Bounding an observable with 2-RDM conditions: 6 electrons in 5 orbitals of the molecule S=CCCl with its C3–Cl bond stretched to 2.90 Å

The molecule C₂H₃ClS (SMILES S=CCCl, with its heavy atoms numbered from the left), with its C3–Cl bond stretched from 1.79 to 2.90 Å. Bond lengths in Å: C3–H7 1.09. We keep 6 electrons in 5 localized RHF/6-31G* orbitals, and freeze the other 42. Filled in the mean field: 1 = σ(C3–H7), 2 = σ(C3–Cl), 3 = p(S). Empty: 4 = σ*(C3–Cl), 5 = σ*(C3–H7).

H = Σ h_pq E_pq + ½ Σ (pq|rs)(E_pq E_rs − δ_qr E_ps), where E_pq = a_p†a_q + b_p†b_q, and a and b annihilate up and down electrons. Our bounds are for this finite model, defined by these rounded integrals, with h_pq = h_qp, (pq|rs) = (qp|rs) = (rs|pq) and all others zero. Repulsion integrals under 4 were replaced by their mean field. All energies are in millihartree.
h11 = −2328, h22 = −1551, h33 = −1492, h44 = −1714, h55 = −1416, h12 = −12, h13 = 4, h14 = −8, h15 = −105, h23 = 29, h24 = −227, h25 = −29, h34 = 30, h35 = 8, h45 = −48
(11|11) = 705, (11|22) = 245, (11|33) = 171, (11|44) = 430, (11|55) = 640, (22|22) = 409, (22|33) = 132, (22|44) = 330, (22|55) = 236, (33|33) = 462, (33|44) = 180, (33|55) = 169, (44|44) = 478, (44|55) = 412, (55|55) = 639
(12|12) = 8, (14|14) = 33, (15|15) = 156, (24|24) = 107, (25|25) = 5, (34|34) = 4, (45|45) = 23
(11|12) = −6, (11|13) = 4, (11|14) = −9, (11|15) = 12, (11|23) = −9, (11|24) = 116, (11|25) = 19, (11|34) = −15, (11|35) = −10, (22|12) = 11, (22|14) = 15, (22|15) = 33, (22|24) = −58, (22|34) = −15, (22|45) = 10, (33|12) = −4, (33|14) = −7, (33|15) = 16, (33|24) = 34, (33|34) = 22, (33|35) = 9, (33|45) = −6, (44|12) = 8, (44|14) = 9, (44|15) = 98, (44|23) = −8, (44|24) = 88, (44|25) = 4, (44|34) = −21, (55|12) = −7, (55|13) = 5, (55|14) = −7, (55|15) = −23, (55|23) = −9, (55|24) = 110, (55|25) = 19, (55|34) = −15, (55|35) = −10
(12|14) = 16, (12|15) = 10, (12|25) = 4, (12|45) = 11, (13|15) = −4, (14|15) = 7, (14|25) = 9, (14|45) = 24, (15|24) = 36, (15|25) = −5, (15|34) = −5, (23|24) = −8, (24|25) = 6, (24|34) = −4, (25|45) = 10

We want two-sided bounds on A = E41, the one-electron density matrix element between σ(C3–H7) and σ*(C3–Cl), in the lowest singlet. Which conditions matter for it? The variational 2-RDM (two-electron reduced density matrix) lower bound, or bootstrap, is a semidefinite program. Its unknowns are the one- and two-body moments (expectation values), and it minimizes ⟨H⟩ under conditions that the true state meets. The moments that it finds, the minimizer, need not be those of any state. They can be taken real, and averaged over spin rotations. We start with the sum rules ⟨N⟩ = 6, ⟨E_pq N⟩ = 6⟨E_pq⟩ and ⟨S²⟩ = 0, and with ⟨O†O⟩ ≥ 0 for every O that removes two electrons (the P condition), adds two (Q) or moves one (G). To bound A, we minimize ⟨A⟩ or ⟨−A⟩ instead, with the ceiling ⟨H⟩ ≤ −7032.08, which is just above the energy of CI in the configurations 22200, 20220, 21210, 02202, 11211, 20211, 02220, 10221, 00222, 21201, 12201 and 01212. We build several such CI states with the help of the exact eigenvector, and pick one with a small error. At each step we try further conditions, going on to larger ones, up to a limit, if none gains much. We shortlist them by their results, and from that list keep the cheapest that narrows the range at least half as much as the best. Tables also give the gain in the energy bound.

For orbital 1, say, α1 = a1†a1, β1 = b1†b1, α1′ = 1 − α1, n1 = E11, m1 = 2 − n1, S1 is its spin, and z1 and s1 project on zero and single occupation. A configuration lists the number of electrons in each orbital. We compare with a trial state, here the lowest singlet eigenvector, at −7032.406. Its main configurations, with their weights rounded down, are 22200 91.9%, 20220 4.4%, 21210 2.2%, 02202 0.72%, 11211 0.27%, 20211 0.06%. Numbers are computed in floating point unless they are called proved. Proved bounds are rounded outwards. Unproved energies and gains can be off by 1 in their last digit, as we round them so that they add up. Working uses the printed numbers, an expectation value given without working uses the unrounded moments, and a 0 may be a small number rounded.

The trial state has ⟨A⟩ = 0.0027. Adding λA to H, made Hermitian, would change its energy by λ⟨A⟩ − ½χλ² to second order, with χ = 1.88 per hartree. So actual states with a small extra energy g can shift ⟨A⟩ by about √(2χg). P, Q and G bound the energy by −7034.148, which is g = 2.068 below the ceiling, and that suggests a range of ±0.0882. Diagonalizing H + λA for all λ shows that actual singlet states within that g shift it by −0.0882 and +0.0879 at most.

Step 1. The range is −0.0872 to 0.0884, a width of 0.1756. We always look at the end that is further from the trial state's value. Here that is the lower end, the minimizer of ⟨A⟩. We show a few of the moments, rounded, in units of 10⁻⁴. We mostly pick ones that differ a lot from the trial state's, or that A or a test below depends on.
moment | meaning | trial state | minimizer
m1n4 | holes in σ(C3–H7) times electrons in σ*(C3–Cl) | 77 | 187
m1n5 | holes in σ(C3–H7) times electrons in σ*(C3–H7) | 351 | 400
S1·S4 | spin correlation of σ(C3–H7) and σ*(C3–Cl) | 7 | −19
E41 | an electron from σ(C3–H7) to σ*(C3–Cl) | 27 | −872
E51² | a pair from σ(C3–H7) to σ*(C3–H7) | −1760 | −1836
E12E42 | electrons from σ(C3–Cl) to σ(C3–H7) and from σ(C3–Cl) to σ*(C3–Cl) | 2 | −204
E41E52 | electrons from σ(C3–H7) to σ*(C3–Cl) and from σ(C3–Cl) to σ*(C3–H7) | −60 | −386
Against the trial state, the minimizer changes the terms of H that move no electrons by +4.39. Among the others, it saves most on moving a pair from σ(C3–H7) to σ*(C3–H7) (−1.19), then two electrons from σ(C3–H7) and σ(C3–Cl) to σ*(C3–Cl) and σ*(C3–H7) (−1.02), then an electron from σ(C3–H7) to σ*(C3–H7) (−0.62).

In the first two steps we search separately for broken equations ⟨[H, E_pq]⟩ = 0, and may reserve a numbered test for one of them, even if other kinds of test promise more. To find the other numbered tests, we scan thousands of simple inequalities at the minimizer, and pick a few that it breaks, favouring short ones with a large estimated gain.

(1) An eigenstate's energy doesn't change to first order when σ(C3–H7) is rotated into σ*(C3–Cl), so ⟨[H, E41]⟩ = 0. We write out the commutator's largest terms, with the moments as plain numbers, and add the others last.
⟨[H, E41]⟩ = ⟨490 E41 − 30 m2 + 15 m2n4 + 99 E12E42 − 2 − 146 n4E54 + 10 n4 + …⟩ = 490(−0.0872) − 30(0.122) + 15(0.217) + 99(−0.0204) − 2 − 146(0.0093) + 10(0.1259) + 3.7 ≈ −43.55, which is impossible.

Erdahl's T1 condition is ⟨O†O + OO†⟩ ≥ 0 for any sum O of products of three annihilators. The three-body terms cancel.
(2) This tests the amplitude for moving a pair from σ(C3–H7) to σ*(C3–Cl) with the T1 operators u = a1b1a5, v = b1a2a4 and w = a4b4a5, writing (u,v) for ⟨u†v + vu†⟩.
(u,u) = ⟨α1β1α5 + α1′β1′α5′⟩ = ⟨α5 + α1′β1′ − α1′α5 − β1′α5⟩ = 111 + 94 − 106 − 94 = 5
(v,v) = ⟨β1α2α4 + β1′α2′α4′⟩ = ⟨α4 + β1′α2′ − β1′α4 − α2′α4⟩ = 630 + 40 − 41 − 605 = 24
(w,w) = ⟨α4β4α5 + α4′β4′α5′⟩ = ⟨1 − α4 − β4 − α5 + α4β4 + α4α5 + β4α5⟩ = 10000 − 630 − 630 − 111 + 478 + 29 + 44 = 9180
(u,v) = ⟨−a1†a5†a4a2⟩ = −3
(u,w) = ⟨a4†b4†b1a1⟩ = −271
(v,w) = ⟨a5†b4†b1a2⟩ = −274
For O = 20u + 10v + w, (O,O) = 400(5) + 100(24) + 9180 + 400(−3) + 40(−271) + 20(−274) = −3940, which is impossible. The trial state gives 4000.

T2 is like T1, but for products of a creator followed by two annihilators. Three sets in braces give the orbitals for each of O's three factors. We can ask that a few orbitals have a positive reduced density matrix, with only the electron numbers and spins that the other orbitals can complete. Its higher moments are new unknowns, shared with any other condition on those orbitals. The Brillouin conditions are ⟨[H, E_pq]⟩ = 0, which holds in any eigenstate.
A condition's cost is its number of Lagrange multipliers: one for an equation or inequality, and r(r + 1)/2 for each spin block with r rows, which makes 1000 for P, Q and G.
To search for good orbitals for a type of condition, we estimate the gains of many choices for the end that we look at, solve with up to three of the most promising, and list the best for that end. Other candidates may just take the orbitals of a numbered test. In all we solve with 10 conditions, and list 7.
condition | cost | energy gain | least ⟨A⟩ | greatest ⟨A⟩ | width
(2) alone | 1 | 0.226 | −0.0820 | 0.0884 | 0.1704
(1) alone | 1 | 0.000 | −0.0136 | 0.0168 | 0.0304
(2) with any coefficients | 6 | 0.401 | −0.0811 | 0.0879 | 0.1690
Brillouin conditions | 10 | 0.000 | −0.0118 | 0.0158 | 0.0276
T2 on {1,4}†{1}{5} | 13 | 0.037 | −0.0845 | 0.0878 | 0.1723
density matrix of {1,4} | 15 | 0.153 | −0.0842 | 0.0850 | 0.1692
T1 on {1}{1,2,5}{1,4,5} | 61 | 0.654 | −0.0671 | 0.0690 | 0.1361
The Brillouin conditions close 0% of the energy gap, but 84% of the range. We keep (1) alone.

Step 2. We look at the lower end, the minimizer of ⟨A⟩.
moment | meaning | trial state | minimizer
m2 | holes in σ(C3–Cl) | 1182 | 1338
z1 | σ(C3–H7) empty | 84 | 99
E41 | an electron from σ(C3–H7) to σ*(C3–Cl) | 27 | −136
E42 | an electron from σ(C3–Cl) to σ*(C3–Cl) | 1579 | 1790
E52 | an electron from σ(C3–Cl) to σ*(C3–H7) | 191 | 362

(3) An eigenstate's energy doesn't change to first order when σ*(C3–H7) is rotated into σ(C3–Cl), so ⟨[H, E25]⟩ = 0.
⟨[H, E25]⟩ = ⟨−688 E52 + 45 E42 − 178 E42E52 − 178 E52E24 + 2 + 10 E51² + 78 E54m2 + …⟩ = −688(0.0362) + 45(0.179) − 178(−0.0274) − 178(0.0182) + 2 + 10(−0.1841) + 78(0.018) + (−1.27) = −14.92, which is impossible.

(4) The spin of σ(C3–H7) can't pair fully with σ(C3–Cl) and σ*(C3–H7) at once. They have spin j ≤ 1, and its product with a spin ½ is at least −(j + 1)/2. So S1·(S2 + S5) ≥ −s1.
⟨s1 + S1·S2 + S1·S5⟩ = 51 + (−30) + (−27) = −6, which is impossible. The trial state gives 1.9.

Braces limit O to some orbitals. Doublet or quartet limits O to that spin.
We solve with 11 conditions, and list 7.
condition | cost | energy gain | least ⟨A⟩ | greatest ⟨A⟩ | width
(3) alone | 1 | 0.000 | −0.0130 | 0.0166 | 0.0296
Brillouin conditions | 10 | 0.000 | −0.0118 | 0.0158 | 0.0276
T2 on {1,2,4}†{1}{5} | 27 | 0.093 | −0.0129 | 0.0167 | 0.0296
(4) for every choice of orbitals | 30 | 0.150 | −0.0134 | 0.0164 | 0.0298
T2 on {1,4} | 39 | 0.067 | −0.0136 | 0.0165 | 0.0301
quartet T1 | 55 | 0.000 | −0.0136 | 0.0168 | 0.0304
density matrix of {1,2,5} | 91 | 1.225 | −0.0084 | 0.0131 | 0.0215
The Brillouin conditions close 0% of the energy gap, and 9% of the range. We keep the density matrix of {1,2,5}.

Step 3. We look at the lower end, the minimizer of ⟨A⟩.
moment | meaning | trial state | minimizer
n4 | electrons in σ*(C3–Cl) | 1184 | 1248
m2n4 | holes in σ(C3–Cl) times electrons in σ*(C3–Cl) | 2093 | 2186
E41 | an electron from σ(C3–H7) to σ*(C3–Cl) | 27 | −84
E42 | an electron from σ(C3–Cl) to σ*(C3–Cl) | 1579 | 1670
E21E54 | electrons from σ(C3–H7) to σ(C3–Cl) and from σ*(C3–Cl) to σ*(C3–H7) | −248 | −314

(5) This tests the amplitude for moving two electrons from σ(C3–H7) and σ*(C3–Cl) to σ(C3–Cl) and σ*(C3–H7) with the T1 operators u = a1b4a5, v = a2a4b5 and w = a2a5b5.
(u,u) = ⟨α1β4α5 + α1′β4′α5′⟩ = ⟨α1′ − α1′β4 − α1′α5 + β4α5⟩ = 113 − 35 − 104 + 35 = 9
(v,v) = ⟨α2α4β5 + α2′α4′β5′⟩ = ⟨α2′ − α2′α4 − α2′β5 + α4β5⟩ = 622 − 614 − 31 + 35 = 12
(w,w) = ⟨α2α5β5 + α2′α5′β5′⟩ = ⟨α2′ − α2′α5 − α2′β5 + α5β5⟩ = 622 − 31 − 31 + 84 = 644
(u,v) = 0
(u,w) = ⟨−a2†b5†b4a1⟩ = 64
(v,w) = ⟨−a5†a4α2′ + a5†a4β5⟩ = −59 + (−5) = −64
For O = 5u − 4v − w, (O,O) = 25(9) + 16(12) + 644 − 40(0) − 10(64) + 8(−64) = −91, which is impossible. The trial state gives 193.

(6) This tests the amplitude for moving two electrons from σ(C3–H7) and σ*(C3–Cl) to σ(C3–Cl) and σ*(C3–H7) with the T2 operators u = b1†a1a5, v = b2†a1a5 and w = b2†a1a4.
(u,u) = ⟨α1β1′α5 + α1′β1α5′⟩ = ⟨α1′ − α1′β1′ − α1′α5 + β1′α5⟩ = 113 − 88 − 104 + 87 = 8
(v,v) = ⟨α1β2′α5 + α1′β2α5′⟩ = ⟨α1′ − α1′β2′ − α1′α5 + β2′α5⟩ = 113 − 34 − 104 + 31 = 6
(w,w) = ⟨α1β2′α4 + α1′β2α4′⟩ = ⟨α1′ − α1′β2′ − α1′α4 + β2′α4⟩ = 113 − 34 − 32 + 479 = 526
(u,v) = ⟨b2†b1α1′ − b2†b1α5⟩ = 1 − 0 = 1
(u,w) = ⟨−a5†b2†b1a4⟩ = 64
(v,w) = ⟨−a5†a4α1′ + a5†a4β2′⟩ = −(−2) + 38 = 40
For O = 6u + 4v − w, (O,O) = 36(8) + 16(6) + 526 + 48(1) − 12(64) − 8(40) = −130, which is impossible. The trial state gives 119.

T2′ extends T2 by letting each of its two squares add its own single annihilators, on any of the same orbitals, to O. The stability condition is ⟨[O†, [H, O]]⟩ ≥ 0 for every combination O of the E_pq, which keeps N and S and so can't lower the energy.
We solve with 13 conditions, and list 9.
condition | cost | energy gain | least ⟨A⟩ | greatest ⟨A⟩ | width
(5) with any coefficients | 6 | 0.000 | −0.0080 | 0.0131 | 0.0211
(6) with any coefficients | 6 | 0.010 | −0.0080 | 0.0131 | 0.0211
Brillouin conditions | 10 | 0.004 | −0.0073 | 0.0124 | 0.0197
T1 on {1,4,5} | 37 | 0.102 | −0.0078 | 0.0119 | 0.0197
T2 on {1,2}†{1}{4,5} | 46 | 0.010 | −0.0080 | 0.0131 | 0.0211
T2′ on {1,2} | 81 | 0.000 | −0.0084 | 0.0131 | 0.0215
(5) for every choice of orbitals | 120 | 0.000 | −0.0081 | 0.0131 | 0.0212
T1 on {2,4}{1,2,5}{1,4,5} | 181 | 0.383 | −0.0049 | 0.0103 | 0.0152
stability condition | 325 | 0.000 | −0.0084 | 0.0131 | 0.0215
We keep T1 on {2,4}{1,2,5}{1,4,5}.

For comparison, we add whole conditions to P, Q and G in place of ours.
condition | cost | energy gap | width | width with the Brillouin conditions too
all of T1 | 875 | 0.084 | 0.0786 | 0.0129
all of T2′ | 10455 | 0.000 | 0.0701 | 0.0115

For the conditions that we kept, the Lagrange multipliers write A and −A as constants plus terms with nonnegative expectation values (sum-of-squares certificates, too long to print). Rounding them and the trial state, checking in exact arithmetic and rounding the result outwards proves −0.0050 ≤ ⟨A⟩ ≤ 0.0103.